Moment hierarchy for the spin-1/2 Heisenberg model on the body-centred tetragonal lattice, J = (0.5, 1)

Spins 1/2 sit on the infinite body-centred tetragonal lattice (square layers, each over the squares' centres of the last). Its 3D cell has one site (A), and A(0,0,1) is A shifted by (0,0,1) cells. Each cell's six bonds form two symmetry classes:
class 1, J₁ = 0.5: A–A(0,0,1), A–A(1,−1,0) (in a layer, making sheets)
class 2, J₂ = 1: A–A(1,0,0), A–A(0,1,0), A–A(1,0,1), A–A(0,1,1) (between layers, making a connected net)
H = Σ J Sᵢ·Sⱼ counts each bond once, with ħ = 1. Bound the ground-state energy per site, e.

Bounds and proved ranges are rounded outwards (lower ends down, upper ends up), and a tiny safety margin can shift even round values. Gaps and percentages come from the printed numbers.

Let c₁, c₂ be the means of ⟨S·S⟩ over each class. Then e = c₁ + 4c₂. Squares give a first bound. Their four-spin terms cancel by S×S = iS, and an unbonded pair is given its extreme S·S.
Let S be A's spin, and L₁ the sum over A(0,0,1), A(0,0,−1), A(1,−1,0), A(−1,1,0) and L₂ the sum over A(1,0,0), A(−1,0,0), A(0,1,0), A(0,−1,0), A(1,0,1), A(−1,0,−1), A(0,1,1), A(0,−1,−1). For U = −4.48 S − 0.13 L₁ − 0.5 L₂ + iS×(0.26 L₁ + L₂) and V = 2.24 + S·(0.26 L₁ + L₂),
  0 ≤ U†·U + V² = 20.0704 + 4.524 S·L₁ + 15.92 S·L₂ + 0.0676 L₁² + 0.52 L₁·L₂ + L₂².
On average S·L₁ = 4c₁, S·L₂ = 8c₂, L₁² ≤ 6, L₁·L₂ ≤ 4 + 16c₂ and L₂² ≤ 16 + 16c₁, so 34.096 c₁ + 135.68 c₂ ≥ −38.556.
Multiplying by 0.02948 gives e ≥ −1.13664 + R, with the remainder R = −0.00516 c₁ + 0.00016 c₂ (rounded away from zero). Since c₁ ≤ 1/4 and c₂ ≥ −3/4, R ≥ −0.00141. So e ≥ −1.1381.

Any state bounds e from above. These repeat a unit along the given cell vectors, perhaps with commuting or disjoint gates on top, so that interval arithmetic can evaluate them on the infinite lattice.
optimized unit | repeated by | e ≤
two unentangled spins | (1,1,1) (1,−1,0) (0,0,1) | −0.75 + 10⁻⁶
two spins with 12 commuting gates exp(−iθSᶻSᶻ), one a bond, in local axes | (1,1,1) (1,−1,0) (0,0,1) | −0.9015
one 4-site cluster | (1,1,2) (1,1,0) (1,−1,0) | −0.7976
one 4-site cluster joined by one 4-site gate | (1,1,1) (1,−1,1) (1,−1,−1) | −0.8472

The matrix ⟨P†Q⟩ over any list of operators is positive semidefinite in every state. A ground state averaged over symmetries keeps its energy, so entries can be equated under translations and 16 point operations, and many vanish or coincide by spin symmetries and time reversal. Optimizing over the remaining entries, or moments, is a semidefinite program, whose dual certificate is verified in interval arithmetic. The list is centred on A, with 1 included, and reach is the sum of an operator's sites' distances from the centre, in bonds. For example, with A, A(0,0,1), A(1,0,0) as sites 0 to 2, the matrix's real part, summed over components, includes
P \ Q | S₀ | S₁ | S₂ | iS₀×S₁ | iS₀×S₂
S₀ | 3/4 | c₁ | c₂ | −c₁ | −c₂
S₁ | c₁ | 3/4 | ⟨S₁·S₂⟩ | c₁ | 0
S₂ | c₂ | ⟨S₁·S₂⟩ | 3/4 | 0 | c₂
iS₀×S₁ | −c₁ | c₁ | 0 | 3/8 − (1/2)c₁ | (1/2)⟨S₁·S₂⟩
iS₀×S₂ | −c₂ | 0 | c₂ | (1/2)⟨S₁·S₂⟩ | 3/8 − (1/2)c₂

rung | operators added (how many) | moments | e ≥ | relative gap to −0.9015 | uncertified c₁, c₂ | seconds
1 | Sᵢ to reach 1 (13) | 8 | −2.2501 | 150% | 0.750, −0.750 | <0.1
2 | Sᵢ to reach 2 (55) | 33 | −2.2501 | 150% | 0.750, −0.750 | <0.1
3 | Sᵢ·Sⱼ on bonds to reach 3 (120) | 184 | −1.1968 | 33% | 0.089, −0.322 | 0.1
4 | Sᵢ×Sⱼ on bonds to reach 3 (120) | 472 | −0.9814 | 8.9% | 0.212, −0.298 | 0.4
5 | rank-2 SᵢSⱼ on bonds to reach 3 (120) | 472 | −0.9814 | 8.9% | 0.212, −0.298 | 0.7
6 | products of spins two steps apart to reach 2 (252) | 1344 | −0.9594 | 6.4% | 0.212, −0.293 | 3
7 | Sᵢ to reach 3 (147) | 1396 | −0.9522 | 5.6% | 0.210, −0.290 | 4
Rank 2 is the symmetric traceless part of the tensor product, and pairs two steps apart get all three products. Three-spin products live on connected triples, as Sᵢ(Sⱼ·Sₖ) and Sᵢ·(Sⱼ×Sₖ). The levels of an eight-arm star require 8c₂ ≥ −2.5, but rungs 1, 2 and 3 have −6.000, −6.000 and −2.576. Rung 4 has −2.384.

Starting from rung 6's −0.9594, each group of operators is either dropped or extended by one shell, and the extensions' gains were used to choose rung 7:
operators | e ≥ if dropped | next reach (how many) | moments | e ≥ if extended
Sᵢ | −0.9734 | 3 (147) | 1396 | −0.9522
Sᵢ·Sⱼ on bonds | −0.9596 | 4 (216) | 1709 | −0.9594
Sᵢ×Sⱼ on bonds | −0.9734 | 4 (216) | 2064 | −0.9590
rank-2 SᵢSⱼ on bonds | −0.9595 | 4 (216) | 2429 | −0.9594
products of spins two steps apart | −0.9814 | not run | – | –
three-spin products | absent | 2 (264) | 1344 | −0.9566
Dropping products of spins two steps apart costs most, 0.022 or 38% of that rung's gap. Of the extensions that were run, that of Sᵢ gains most, 0.0072 or 12% of that rung's gap. Adding Sᵢ·Sⱼ on bonds gained 1.0533 at first, but only 0.0002 of that is lost by dropping them now.

Rung 7 raises the −1.1381 worked out above to −0.9522, with a separate certificate that isn't printed. So −0.9522 ≤ e ≤ −0.9015, which is 0.1515 to 0.2022 below the unentangled state's −0.75. Diagonalizing 15 sites with periods (2,1,1) (2,−2,1) (1,−2,−2) gives an uncertified −0.6476, which the upper bound rules out for the infinite lattice. Minimizing and maximizing a mean under rung 6 and e ≤ −0.9015 bounds it too.
symmetry-averaged mean | rung 7, uncertified | best trial state | proved range
c₁ | 0.210 | 0.228 | 0.100 to 0.247
c₂ | −0.290 | −0.282 | −0.296 to −0.250
S·S on A–A(1,1,1) (2 steps) | 0.226 | not run | ≥ 0.125
S·S on A–A(1,−1,1) (2 steps) | 0.198 | not run | 0.068 to 0.247
S·S on A–A(2,1,1) (3 steps) | −0.209 | not run | −0.295 to −0.043
S·S on A–A(2,−1,−1) (3 steps) | −0.194 | not run | −0.319 to 0.080

At other values of J₁, rung 6 and a state with commuting gates, its repeating unit and angles chosen afresh for each row, give these bounds, beside the rung's uncertified means:
J₁ | e ≥ | e ≤ | relative gap | c₁ | c₂ | S·S on A–A(1,1,1)
−0.1 | −1.2285 | −1.1792 | 4.2% | 0.23 | −0.30 | 0.23
0.1 | −1.1365 | −1.0859 | 4.7% | 0.23 | −0.30 | 0.23
0.3 | −1.0465 | −0.9933 | 5.4% | 0.22 | −0.29 | 0.23
0.7 | −0.8792 | −0.8107 | 8.4% | 0.18 | −0.28 | 0.22
0.9 | −0.8217 | −0.7210 | 14% | 0.07 | −0.24 | 0.20
1.3 | −0.9881 | −0.8548 | 16% | −0.32 | −0.04 | 0.02